Certified correlations of a spin-(½, 1) Heisenberg strip with two sites, one triangle and one square per cell

Each cell n ∈ ℤ has spins aₙ and bₙ of lengths ½ and 1 (ħ = 1), and

H = Σₙ [aₙ·bₙ + bₙ·aₙ₊₂ + aₙ·aₙ₊₁ + bₙ·bₙ₊₂].

Bound the mean of O = bₙ·bₙ₊₁, averaged over n, in every ground state, and then other correlations.

Bounds, including those on probabilities, are rounded outwards (lower ones down, upper ones up). Widths and probabilities come from the printed bounds.

The spectrum of O runs from −2 to 1. A matrix-product state of bond dimension χ = 48 has energy at most U = −1.9419 per cell. A ground state of H is a trial state for H + tΣₙO, so if that operator's energy is at least L(t), then t⟨O⟩ ≥ L(t) − U.

For t = 2, that operator is the sum of the translates of

K = −0.25 a₂·b₂ + 1.25 a₃·b₃ + b₁·a₃ + a₂·a₃ + b₁·b₃ + b₁·b₂ + b₂·b₃.

The lowest sectors of K begin at −3.9892 for total spin 0, −3.821 for 1 and −2.249 for 2. So ⟨O⟩ ≥ (−3.990 + 1.9419)/2 ≥ −1.025.

For t = −2, take

K = 0.34 a₂·b₂ + 0.66 a₃·b₃ + b₁·a₃ + a₂·a₃ + b₁·b₃ − 1.1 b₁·b₂ − 0.9 b₂·b₃.

The lowest sectors of K begin at −2.9712 for total spin 1, −2.961 for 2 and −2.324 for 3. So ⟨O⟩ ≤ (−2.972 + 1.9419)/(−2) ≤ 0.516.

Averaged over translations, any state's density matrix on the consecutive sites a₁, b₁, a₂, b₂, a₃, b₃, a₄, b₄, a₅ (written a₁…a₅) has equal marginals on its first and last seven spins. Minimizing the energy over all such matrices, at round values of t picked with hindsight from the optimization below, gives:

t | L(t) | ⟨O⟩
−5 | −5.033 | ≤ 0.619
−2 | −2.541 | ≤ 0.300
−1 | −2.468 | ≤ 0.527
0.5 | −2.468 | ≥ −1.053
1 | −2.486 | ≥ −0.545
2 | −3.451 | ≥ −0.755

With t optimized for each side, and shown rounded, the interval closes as follows. Each row rests on separate certificates, which are not printed. Widths are fractions of the operator's spectral range.

best cluster tried of each length, by L(0) | L(0) | best t (lower, upper) | ⟨O⟩ | width | time
b₁…b₃ | −2.75001 | 1.1524, −2.5 | −0.889 to 0.431 | 44% | 0.09 s
a₁…b₃ | −2.50001 | 1.017, −2.46 | −0.777 to 0.401 | 39% | 0.1 s
a₁…a₄ | −2.50001 | 0.912, −2.24 | −0.715 to 0.361 | 36% | 0.2 s
a₁…b₄ | −2.50001 | 1.1768, −2.11 | −0.554 to 0.312 | 29% | 0.6 s
a₁…a₅ | −2.468 | 1.143, −2.09 | −0.533 to 0.299 | 28% | 3 s

Without any U, a₁…a₅ allows −1.501 to 1; with U = −1.37499 (χ = 1), −0.978 to 0.550; with U = −1.563 (χ = 2), −0.839 to 0.472; with U = −1.768 (χ = 4), −0.678 to 0.380; with U = −1.884 (χ = 8), −0.582 to 0.326.

The same method bounds other means. The last two columns, from the density matrix that gives L(0) and from the trial state, are uncertified.

operator | spectral range | proved on a₁…a₅ | width | at L(0) | trial state
aₙ·bₙ | 1.5 | −0.978 to 0.450 | 95% | 0.000 | −0.153
bₙ·aₙ₊₂ | 1.5 | −0.978 to 0.451 | 95% | 0.000 | −0.151
aₙ·aₙ₊₁ | 1 | −0.468 to 0.059 | 53% | −0.467 | −0.391
bₙ·bₙ₊₂ | 3 | −2 to −0.735 | 42% | −2.000 | −1.247
bₙ·aₙ₊₁ | 1.5 | −0.560 to 0.452 | 67% | 0.000 | 0.099
bₙ·bₙ₊₁ | 3 | −0.533 to 0.299 | 28% | 0.000 | −0.036
aₙ·bₙ₊₁ | 1.5 | −0.604 to 0.437 | 69% | 0.000 | 0.060
aₙ·aₙ₊₂ | 1 | −0.501 to 0.25 | 75% | 0.208 | 0.171
aₙ·bₙ₊₂ | 1.5 | −0.717 to 0.489 | 80% | 0.000 | −0.007

These averages over n have consequences. The spins aₙ and bₙ add up to ½ with mean probability 3.3 to 98.6%. The spins bₙ and aₙ₊₂ add up to ½ with mean probability 3.2 to 98.6%. The signs of ⟨aₙ·bₙ⟩, ⟨bₙ·aₙ₊₂⟩, ⟨aₙ·aₙ₊₁⟩, ⟨bₙ·aₙ₊₁⟩, ⟨bₙ·bₙ₊₁⟩, ⟨aₙ·bₙ₊₁⟩, ⟨aₙ·aₙ₊₂⟩ and ⟨aₙ·bₙ₊₂⟩ stay open.